Certified correlations of the spin-½ Heisenberg J₁–J₂ chain with four-spin exchange

Each site n ∈ ℤ has a spin Sₙ of length ½ (ħ = 1), and

H = Σₙ [Sₙ·Sₙ₊₁ + 0.5 Sₙ·Sₙ₊₂ − 4 (Sₙ·Sₙ₊₁)(Sₙ₊₂·Sₙ₊₃)].

Bound the mean of O = Sₙ·Sₙ₊₄, averaged over n, in every ground state, and then other correlations.

Bounds, including those on probabilities, are rounded outwards (lower ones down, upper ones up). Widths and probabilities come from the printed bounds.

The spectrum of O runs from −0.75 to 0.25. A matrix-product state of bond dimension χ = 48 has energy at most U = −1.5318 per site. A ground state of H is a trial state for H + tΣₙO, so if that operator's energy is at least L(t), then t⟨O⟩ ≥ L(t) − U.

For t = 1, that operator is the sum of the translates of

K = (1/3) S₁·S₂ + (1/6) S₂·S₃ + (1/6) S₃·S₄ + (1/3) S₄·S₅ + 0.5 S₁·S₃ − 0.5 S₂·S₄ + 0.5 S₃·S₅ − 2 (S₁·S₂)(S₃·S₄) − 2 (S₂·S₃)(S₄·S₅) + S₁·S₅.

The sectors of K begin at −(20 + √409)/24 ≈ −1.676 for total spin ½, −0.795 for 3/2 and 0.375 for 5/2. So ⟨O⟩ ≥ (−1.676 + 1.5318)/1 ≥ −0.145.

Averaged over translations, any state's density matrix on S₁…S₉ has equal marginals on its first and last eight spins. Minimizing the energy over all such matrices, at round values of t picked with hindsight from the optimization below, gives:

t | L(t) | ⟨O⟩
−5 | −2.312 | ≤ 0.157
−2 | −1.786 | ≤ 0.128
−1 | −1.667 | ≤ 0.136
0.5 | −1.562 | ≥ −0.061
1 | −1.547 | ≥ −0.016
2 | −1.618 | ≥ −0.044

With t optimized for each side, and shown rounded, the interval closes as follows. Each row rests on separate certificates, which are not printed. Widths are fractions of the operator's spectral range.

cluster | L(0) | best t (lower, upper) | ⟨O⟩ | width | time
S₁…S₅ | −1.748 | 1.58, −5.5 | −0.086 to 0.226 | 31% | 0.06 s
S₁…S₆ | −1.748 | 1.62, −5.5 | −0.084 to 0.226 | 31% | 0.08 s
S₁…S₇ | −1.62501 | 1.36, −2.3 | −0.030 to 0.178 | 21% | 0.08 s
S₁…S₈ | −1.62501 | 1.36, −2.3 | −0.030 to 0.178 | 21% | 0.1 s
S₁…S₉ | −1.587 | 1.28, −1.7 | −0.009 to 0.127 | 14% | 0.6 s

Without any U, S₁…S₉ allows −0.501 to 0.25; with U = −0.37499 (χ = 1), −0.461 to 0.25; with U = −1.49999 (χ = 2), −0.032 to 0.143; with U = −1.514 (χ = 4), −0.022 to 0.136.

The same method bounds other means. The last two columns, from the density matrix that gives L(0) and from the trial state, are uncertified.

operator | spectral range | proved on S₁…S₉ | width | at L(0) | trial state
Sₙ·Sₙ₊₁ | 1 | −0.446 to −0.343 | 10% | −0.409 | −0.387
Sₙ·Sₙ₊₂ | 1 | −0.045 to 0.158 | 20% | 0.072 | 0.030
(Sₙ·Sₙ₊₁)(Sₙ₊₂·Sₙ₊₃) | 0.75 | 0.289 to 0.304 | 2.0% | 0.303 | 0.290
Sₙ·Sₙ₊₃ | 1 | −0.139 to 0.002 | 14% | −0.066 | −0.032
Sₙ·Sₙ₊₄ | 1 | −0.009 to 0.127 | 14% | 0.060 | 0.035
Sₙ·Sₙ₊₅ | 1 | −0.154 to 0.005 | 16% | −0.065 | −0.026
Sₙ·Sₙ₊₆ | 1 | −0.046 to 0.127 | 17% | 0.060 | 0.012
Sₙ·Sₙ₊₇ | 1 | −0.140 to 0.030 | 17% | −0.066 | −0.010

These averages over n have consequences. The spins Sₙ and Sₙ₊₁ are entangled for at least some n, as −0.343 < −0.25, the limit for separable states, and form a singlet with mean probability 59.3 to 69.6%. The signs of ⟨Sₙ·Sₙ₊₂⟩, ⟨Sₙ·Sₙ₊₃⟩, ⟨Sₙ·Sₙ₊₄⟩, ⟨Sₙ·Sₙ₊₅⟩, ⟨Sₙ·Sₙ₊₆⟩ and ⟨Sₙ·Sₙ₊₇⟩ stay open.